A dilute three-dimensional Bose gas with a hard core and two repulsive steps

Spinless bosons fill space, with ħ = mass = 1 and a pair potential v(r) that is infinite for r < 0.1, 2.25 up to r = 0.8, 0.25 up to r = 1 and 0 beyond. We bound the ground-state energy per particle, e, in the thermodynamic limit, at the densities n = 0.0001, n = 2×10⁻⁸, n = 5×10⁻¹⁰ and n = 10⁻¹⁸.

Bounds on e are rounded outwards (lower ones down, upper ones up), and the gaps between them come from the printed numbers. Each k² is rounded down.

Solve ∇²f = vf outwards, with sinh(κr)/r and cosh(κr)/r, κ = √v: κ = 1.5 gives f′/f = 0.6686 at r = 0.8 and κ = 0.5 gives f′/f = 0.4239 at r = 1. Matching 1 − a/r gives the scattering length a = 0.4239/1.4239 = 0.2977. Energies marked * are in units of the dilute limit, 2πna.

Dyson's lemma. If −∇²f + vf = k²f has f > 0 and f′ ≥ 0 up to R, then integrating along rays in the other particles' Voronoi cells gives H ≥ k²X/2, where X counts the particles with a neighbour within R. The others form a packing, so their share is at most √2/(nR³) (Hales), and e ≥ k²(1 − share)/2.

From above, take such an f with f′(b) just above 0, scaled to 1 from b on. Its product over pairs has e = (n/2)∫g(v − ½∇²ln f) (Jackson–Feenberg). The bracket is nonnegative, and as f ≤ 1 the pair distribution obeys g ≤ f²/(1 − h)², with h = n∫(1 − f²). So e ≤ e₂/(1 − h)², where e₂ = (n/2)∫(f′² + vf²).

Quantity | n = 0.0001 | n = 2×10⁻⁸ | n = 5×10⁻¹⁰ | n = 10⁻¹⁸
na³ | 2.64×10⁻⁶ | 5.28×10⁻¹⁰ | 1.32×10⁻¹¹ | 2.64×10⁻²⁰
R | 30 | 530 | 1900 | 1.5×10⁶
k² | 0.0000336 | 6×10⁻⁹ | 1.3×10⁻¹⁰ | 2.64×10⁻¹⁹
packed share | 0.524 | 0.475 | 0.412 | 0.41903
e* ≥ | 0.0427 | 0.0421 | 0.0408 | 0.0409
b | 10 | 200 | 600 | 500000
h | 0.00758 | 0.000602 | 0.000135 | 1.87×10⁻⁷
e₂* | 1.0369 | 1.00178 | 1.0006 | 1.0000
e* ≤ | 1.0528 | 1.0030 | 1.0009 | 1.0001

Cells (Lieb–Yngvason). In Neumann cells of side ℓ, keep a share η of the kinetic energy, with gap Δ = ηπ²/(2ℓ²), and turn the rest into UX, with U = (1 − η)k²/2. In the constant state |0⟩ of p particles, let q be the chance that a pair is within R, and q₀ ≤ 1 its value without walls. Then ⟨X⟩ ≥ x = p(q/q₀)(1 − (1 − q₀)^(p−1)), and counting pairs gives ⟨X²⟩/⟨X⟩ ≤ w = min(p, p(p − 1)q[2 + (p − 2)(4q₀ + (p − 3)q)]/x). Since X ≥ X|0⟩⟨0|X/⟨X⟩, the cell's energy Eₚ is at least the smaller root of E² − (Δ + Uw)E + ΔUx, and E₁ = 0. If Eₚ ≥ μp − c up to a p at which Eₚ ≥ μp, superadditivity extends that to all p, and e ≥ μ − c/(nℓ³). The tables show a few p, and their x, w and Eₚ* use unrounded inputs.

n = 0.0001: ℓ = 31, R = 10, k² = 0.000943 and η = 0.4 give Δ* = 11.0, U* = 1.51 and q = 0.09498. Take μ* = 0.37316.
p | 2 | 6 | 10
x | 0.1900 | 2.153 | 5.028
w | 2.000 | 6.000 | 10.00
Eₚ* | 0.22900 | 1.9781 | 3.7323
Eₚ* − μ*p | −0.51732 | −0.26086 | 0.0007
The worst of all p ≤ 10 is p = 2, so e* ≥ 0.37316 − 0.51732/2.9791, which certifies 0.199.

n = 2×10⁻⁸: ℓ = 700, R = 120, k² = 5.19×10⁻⁷ and η = 0.2 give Δ* = 53.8, U* = 5.55 and q = 0.01727. Take μ* = 0.8367.
p | 2 | 3 | 7 | 13 | 19
x | 0.03453 | 0.1025 | 0.6880 | 2.402 | 4.956
w | 2.000 | 2.107 | 2.917 | 5.414 | 9.688
Eₚ* | 0.1593 | 0.4707 | 3.070 | 9.669 | 16.20
Eₚ* − μ*p | −1.5141 | −2.0394 | −2.7869 | −1.2081 | 0.3027
The worst of all p ≤ 19 is p = 7, so e* ≥ 0.8367 − 2.7869/6.86, which certifies 0.430.

n = 5×10⁻¹⁰: ℓ = 2900, R = 390, k² = 1.5×10⁻⁸ and η = 0.15 give Δ* = 94.1, U* = 6.82 and q = 0.008716. Take μ* = 1.015.
p | 2 | 6 | 12 | 23 | 33
x | 0.01743 | 0.2562 | 1.094 | 3.969 | 7.888
w | 2.000 | 2.314 | 3.358 | 7.241 | 13.27
Eₚ* | 0.1039 | 1.517 | 6.340 | 20.75 | 33.51
Eₚ* − μ*p | −1.9261 | −4.573 | −5.84 | −2.595 | 0.015
The worst of all p ≤ 33 is p = 12, so e* ≥ 1.015 − 5.84/12.1945, which certifies 0.536.

n = 10⁻¹⁸: ℓ = 5.1×10⁶, R = 180000, k² = 1.53×10⁻¹⁶ and η = 0.029 give Δ* = 2940, U* = 39.7 and q = 0.0001769. Take μ* = 1.743.
p | 2 | 65 | 131 | 337 | 542
x | 0.0003539 | 0.7318 | 2.978 | 19.43 | 49.38
w | 2.000 | 2.753 | 5.076 | 22.73 | 56.62
Eₚ* | 0.01368 | 28.28 | 114.9 | 728.4 | 1613
Eₚ* − μ*p | −3.47232 | −85.015 | −113.433 | 141.009 | 668.294
The worst of all p ≤ 542 is p = 131, so e* ≥ 1.743 − 113.433/132.651, which certifies 0.887.

Result | n = 0.0001 | n = 2×10⁻⁸ | n = 5×10⁻¹⁰ | n = 10⁻¹⁸
e* ≥, cells reoptimized for Temple's Ux(Δ − Uw)/(Δ − Ux) | 0.173 | 0.406 | 0.521 | 0.887
best gap/upper bound | 81% | 57% | 46% | 11%